H₄³⁺ as a long rectangle: a two-sided bound from Temple's inequality, with the next level bounded by Sturmians

An electron moves around these fixed nuclei, with positions (x, y, z) in bohr:
  1: charge 1 at (2, 1, 0)
  2: charge 1 at (2, −1, 0)
  3: charge 1 at (−2, 1, 0)
  4: charge 1 at (−2, −1, 0)
E is the ground-state energy. In atomic units, without the constant repulsion between the nuclei, H = −∇²/2 + V, where V is the sum over the nuclei of −(charge)/(distance from the nucleus). Write Δ for ∇².
A variational calculation with many Gaussians gives E ≈ −1.6343 (computed). It guides the search, but the proof does not rely on it. The task is to bound E from both sides, without a basis set. Proved bounds are rounded outwards at each step, and the window comes from the printed bounds.

Let E₁ be the next level among states that are even in x, y and z, as the lowest one is. On these states (H − E)(H − E₁) ≥ 0, as no level lies between. For a trial state with mean ⟨H⟩ < E₁ and variance σ² = ⟨H²⟩ − ⟨H⟩², that gives
  ⟨H⟩ − σ²/(E₁ − ⟨H⟩) ≤ E ≤ ⟨H⟩ (Temple's inequality).
E₁ may be replaced by a proved lower bound that is still above ⟨H⟩, but not by a variational estimate, which is too high. So first bound E₁ from below.

Let T = (k² − ∇²)/2. By the Birman–Schwinger principle, H has as many levels below −k²/2 as −kT⁻¹V has eigenvalues above k. For one nucleus of charge Z, that operator's eigenvalues are Z/n, and its eigenfunctions are the Sturmians of shell n, which are hydrogen-like orbitals that all have the exponent k. Keep the shells n ≤ N on each nucleus, and raise its other eigenvalues to Z/(N + 1). In the inner product ⟨f|T|g⟩, that gives
  −kT⁻¹V ≤ C + F,
where the number C is the sum of Z/(N + 1) over the nuclei, and F is the sum of Z(1/n − 1/(N + 1)) times the projection on each shell that is kept. F has finite rank, so its eigenvalues are those of a small matrix of the Sturmians' overlaps. These are polynomials times exponentials, such as (1 + kR) exp(−kR) for two 1s Sturmians a distance R apart. If C plus F's second largest eigenvalue on these states is at most k, then E₁ ≥ −k²/2. Here are the smallest such k, rounded up, as shells are added:
  N | size of the matrix | C | k | F's two largest eigenvalues | −k²/2, rounded down
  1 | 1 | 2.000 | 2.01 | 0.547 and no other | −2.03
  2 | 4 | 1.333 | 1.61 | 0.845, 0.268 | −1.30
  3 | 10 | 1.000 | 1.49 | 1.079, 0.483 | −1.12
At k = 1.49, the condition was verified in interval arithmetic, which proves E₁ ≥ −1.12.

Terms that are alike share a coefficient, and are written as sums:
  Σ is over all the nuclei
  Σ_K is over the pairs (1, 2) and (3, 4), 2.0 apart
  Σ_L is over the pairs (1, 3) and (2, 4), 4.0 apart
  Σ_M is over the pairs (1, 4) and (2, 3), 4.5 apart
Inside a sum, a is the electron's distance from the first nucleus and b from the second. So |∇a| = 1 and Δa = 2/a, and c = ∇a·∇b is the cosine of the angle between the directions to the two nuclei. Also r² = x² + y² + z².

Now take ψ = P, with P a combination of Slater-like functions, so that Hψ = VP − ΔP/2. The variance is the mean square of Hψ/ψ − ⟨H⟩, the deviation of the local energy. The tables of regions show where that is large, but do not steer the search. Each round scans a fixed list of functions, with exponents and constants sized from the variational calculation, skipping any that are nearly combinations of those in use. Of the candidates that do not raise ⟨H⟩ too far, it keeps the one that gives the least σ². The others shown are sampled afterwards, favouring a low σ² or ⟨H⟩ but leaving out near-ties with the one kept. These rounds are only computed, and the last state is then treated rigorously.

Using the computed E, draw an exponent at random near 0.9√(−2E), and round it. Start with equal orbitals on all the nuclei, P = Σ(exp(−1.7a)).
Then ⟨H⟩ ≈ −1.46 and σ² ≈ 1.0. Temple's correction is about 1.0/0.34 ≈ 2.9.

Round 1. The variance comes from these regions:
  region | probability | share of σ² | mean deviation there
  within 0.5 of a nucleus | 21% | 86% | 1.2
  in between | 76% | 13% | −0.31
  over 2 from every nucleus | 3% | 1% | −0.5
Some of the candidates have these Laplacians:
  f = r² exp(−1.7√(2 + r²)), Δf = (6 + 2.89r⁴/(2 + r²) + 1.7r⁴/((2 + r²)√(2 + r²)) − 11.9r²/√(2 + r²)) exp(−1.7√(2 + r²)).
  f = Σ_K((a + b) exp(−0.85a − 0.85b)), Δf = Σ_K((2/a − 1.7(a + b)/a + 2/b − 1.7(a + b)/b − 3.4(1 + c) + 1.445(1 + c)(a + b)) exp(−0.85a − 0.85b)).
  f = Σ_M((a + b) exp(−0.85a − 0.85b)), Δf = Σ_M((2/a − 1.7(a + b)/a + 2/b − 1.7(a + b)/b − 3.4(1 + c) + 1.445(1 + c)(a + b)) exp(−0.85a − 0.85b)).
With the coefficients that minimize σ² for each of the 82 candidates, the results include:
  function | its coefficient | ⟨H⟩ | σ²
  Σ_K(exp(−1.7b)/(1 + a) + exp(−1.7a)/(1 + b)) | 1.3 | −1.466 | 1.03
  r² exp(−1.7√(2 + r²)) | 5.7 | −1.512 | 0.182
  Σ_K((a + b) exp(−0.85a − 0.85b)) | 2.3 | −1.615 | 0.0221
  Σ_M((a + b) exp(−0.85a − 0.85b)) | 5.9 | −1.588 | 0.0408
Keep Σ_K((a + b) exp(−0.85a − 0.85b)). Rounded, P = Σ(exp(−1.7a)) + 2.3 Σ_K((a + b) exp(−0.85a − 0.85b)).
Then ⟨H⟩ ≈ −1.616 and σ² ≈ 0.022. Temple's correction is about 0.022/0.50 ≈ 0.044.

Round 2. The variance comes from these regions:
  region | probability | share of σ² | mean deviation there
  within 0.5 of a nucleus | 9% | 14% | −0.05
  in between | 80% | 72% | within ±0.005
  over 2 from every nucleus | 11% | 14% | 0.03
Some of the candidates have these Laplacians:
  f = Σ(exp(−1.7a)/(3 + a)), Δf = Σ((−3.4/(a(3 + a)) + 2.89/(3 + a) − 2/(a(3 + a)²) + 3.4/(3 + a)² + 2/(3 + a)³) exp(−1.7a)).
  f = Σ(a exp(−3a)), Δf = Σ((2/a − 12 + 9a) exp(−3a)).
  f = Σ_M(exp(−0.34a − 1.36b) + exp(−1.36a − 0.34b)), Δf = Σ_M((−0.68/a − 2.72/b + 0.1156(17 + 8c)) exp(−0.34a − 1.36b) + (−2.72/a − 0.68/b + 0.1156(17 + 8c)) exp(−1.36a − 0.34b)).
With the coefficients that minimize σ² for each of the 81 candidates, the results include:
  function | its coefficient | ⟨H⟩ | σ²
  Σ_M((a + b) exp(−0.85a − 0.85b)) | 2.0 | −1.6273 | 0.0130
  Σ(exp(−1.7a)/(3 + a)) | −1.2 | −1.6156 | 0.0202
  Σ(a exp(−3a)) | 0.19 | −1.6159 | 0.0203
  Σ_M(exp(−0.34a − 1.36b) + exp(−1.36a − 0.34b)) | 40 | −1.6320 | 0.00703
Keep Σ_M(exp(−0.34a − 1.36b) + exp(−1.36a − 0.34b)). Rounded, P = Σ(exp(−1.7a)) + 11 Σ_K((a + b) exp(−0.85a − 0.85b)) + 40 Σ_M(exp(−0.34a − 1.36b) + exp(−1.36a − 0.34b)).
Then ⟨H⟩ ≈ −1.632 and σ² ≈ 0.0070. Temple's correction is about 0.0070/0.51 ≈ 0.014.

Round 3. The variance comes from these regions:
  region | probability | share of σ² | mean deviation there
  within 0.5 of a nucleus | 9% | 24% | −0.02
  in between | 80% | 67% | within ±0.005
  over 2 from every nucleus | 11% | 9% | 0.01
Some of the candidates have these Laplacians:
  f = Σ(exp(−1.7a)/(1 + a)), Δf = Σ((−3.4/(a(1 + a)) + 2.89/(1 + a) − 2/(a(1 + a)²) + 3.4/(1 + a)² + 2/(1 + a)³) exp(−1.7a)).
  f = Σ_K(exp(−1.5a − 1.5b)), Δf = Σ_K((−3/a − 3/b + 4.5 + 4.5c) exp(−1.5a − 1.5b)).
With the coefficients that minimize σ² for each of the 80 candidates, the results include:
  function | its coefficient | ⟨H⟩ | σ²
  Σ_L(exp(−1.7b)/(1 + a) + exp(−1.7a)/(1 + b)) | −6.6 | −1.6332 | 0.00279
  Σ(exp(−1.7a)/(1 + a)) | −0.36 | −1.6322 | 0.00662
  Σ_K(exp(−1.5a − 1.5b)) | 21 | −1.6326 | 0.00348
  Σ(exp(−1.7a)/(3 + a)) | −1.9 | −1.6322 | 0.00657
Keep Σ_L(exp(−1.7b)/(1 + a) + exp(−1.7a)/(1 + b)). Rounded, P = Σ(exp(−1.7a)) + 0.4 Σ_K((a + b) exp(−0.85a − 0.85b)) + 5.5 Σ_M(exp(−0.34a − 1.36b) + exp(−1.36a − 0.34b)) − 6.6 Σ_L(exp(−1.7b)/(1 + a) + exp(−1.7a)/(1 + b)).
Then ⟨H⟩ ≈ −1.6332 and σ² ≈ 0.0028. Temple's correction is about 0.0028/0.51 ≈ 0.0055.

Round 4. The variance comes from these regions:
  region | probability | share of σ² | mean deviation there
  within 0.5 of a nucleus | 9% | 3% | 0.003
  in between | 80% | 88% | within ±0.005
  over 2 from every nucleus | 11% | 9% | 0.014
Some of the candidates have these Laplacians:
  f = Σ_K(ab exp(−3a − 3b)), Δf = Σ_K((2a/b + 2b/a − 6a(2 + c) − 6b(2 + c) + 2c + 18ab(1 + c)) exp(−3a − 3b)).
  f = Σ_K(exp(−0.85a − 0.85b)), Δf = Σ_K((−1.7/a − 1.7/b + 1.445(1 + c)) exp(−0.85a − 0.85b)).
  f = Σ_K((a + b)² exp(−0.85a − 0.85b)), Δf = Σ_K((4(a + b)/a − 1.7(a + b)²/a + 4(a + b)/b − 1.7(a + b)²/b + 4(1 + c) − 6.8(1 + c)(a + b) + 1.445(1 + c)(a + b)²) exp(−0.85a − 0.85b)).
  f = Σ(a exp(−1.7a)), Δf = Σ((2/a − 6.8 + 2.89a) exp(−1.7a)).
With the coefficients that minimize σ² for each of the 78 candidates, the results include:
  function | its coefficient | ⟨H⟩ | σ²
  Σ_K(ab exp(−3a − 3b)) | 17 | −1.63368 | 0.00152
  Σ_K(exp(−0.85a − 0.85b)) | 0.81 | −1.63351 | 0.00147
  Σ_K((a + b)² exp(−0.85a − 0.85b)) | −0.040 | −1.63341 | 0.00233
  Σ(a exp(−1.7a)) | 0.036 | −1.63331 | 0.00273
  Σ_K(exp(−1.5a − 1.5b)) | 1.4 | −1.63355 | 0.00155
Keep Σ_K(exp(−0.85a − 0.85b)). Rounded, P = Σ(exp(−1.7a)) + 0.6 Σ_K((a + b) exp(−0.85a − 0.85b)) + 6 Σ_M(exp(−0.34a − 1.36b) + exp(−1.36a − 0.34b)) − 6.3 Σ_L(exp(−1.7b)/(1 + a) + exp(−1.7a)/(1 + b)) + 0.8 Σ_K(exp(−0.85a − 0.85b)).
Then ⟨H⟩ ≈ −1.6335 and σ² ≈ 0.0015. Temple's correction is about 0.0015/0.51 ≈ 0.0029.

Round 5. The variance comes from these regions:
  region | probability | share of σ² | mean deviation there
  within 0.5 of a nucleus | 9% | 8% | within ±0.0005
  in between | 81% | 75% | 0.001
  over 2 from every nucleus | 10% | 17% | −0.01
Some of the candidates have these Laplacians:
  f = y² exp(−1.7√(5 + r²))/(5 + r²), Δf = (2/(5 + r²) − 11.9y²/((5 + r²)√(5 + r²)) − 14y²/(5 + r²)² + 2.89r²y²/(5 + r²)² + 8.5r²y²/((5 + r²)²√(5 + r²)) + 8r²y²/(5 + r²)³) exp(−1.7√(5 + r²)).
  f = Σ_M(b exp(−1.7a) + a exp(−1.7b)), Δf = Σ_M((2/b − 3.4b/a + 2.89b − 3.4c) exp(−1.7a) + (2/a − 3.4a/b + 2.89a − 3.4c) exp(−1.7b)).
  f = Σ_K(ab exp(−1.5a − 1.5b)), Δf = Σ_K((2a/b + 2b/a − 6a − 6b + 2c + 4.5ab − 3ac − 3bc + 4.5abc) exp(−1.5a − 1.5b)).
  f = r² exp(−1.7√(5 + r²)), Δf = (6 + 2.89r⁴/(5 + r²) + 1.7r⁴/((5 + r²)√(5 + r²)) − 11.9r²/√(5 + r²)) exp(−1.7√(5 + r²)).
With the coefficients that minimize σ² for each of the 75 candidates, the results include:
  function | its coefficient | ⟨H⟩ | σ²
  y² exp(−1.7√(5 + r²))/(5 + r²) | 10 | −1.63409 | 6.86×10⁻⁴
  Σ_M(b exp(−1.7a) + a exp(−1.7b)) | −0.20 | −1.63385 | 6.36×10⁻⁴
  Σ_K(ab exp(−1.5a − 1.5b)) | 0.45 | −1.63351 | 0.00139
  Σ_M(exp(−1.7b)/(1 + a) + exp(−1.7a)/(1 + b)) | −5.9 | −1.63408 | 3.37×10⁻⁴
  r² exp(−1.7√(5 + r²)) | 0.45 | −1.63370 | 0.00129
Keep Σ_M(exp(−1.7b)/(1 + a) + exp(−1.7a)/(1 + b)). Rounded, P = Σ(exp(−1.7a)) + 0.2 Σ_K((a + b) exp(−0.85a − 0.85b)) + 4.7 Σ_M(exp(−0.34a − 1.36b) + exp(−1.36a − 0.34b)) − 1.2 Σ_L(exp(−1.7b)/(1 + a) + exp(−1.7a)/(1 + b)) + 0.9 Σ_K(exp(−0.85a − 0.85b)) − 5.9 Σ_M(exp(−1.7b)/(1 + a) + exp(−1.7a)/(1 + b)).
Then ⟨H⟩ ≈ −1.63406 and σ² ≈ 3.4×10⁻⁴. Temple's correction is about 3.4×10⁻⁴/0.51 ≈ 6.7×10⁻⁴.
One more round still finds a gain, but only five rounds were planned, so stop here.

For the last state kept, integration with interval arithmetic on boxes, with separate bounds at the nuclei and far away, gives −1.634114 ≤ ⟨H⟩ ≤ −1.634006 and σ² ≤ 3.45×10⁻⁴. Temple's correction is at most 3.45×10⁻⁴/0.514 ≤ 6.72×10⁻⁴, which proves −1.634786 ≤ E ≤ −1.634006, a window of 7.8×10⁻⁴.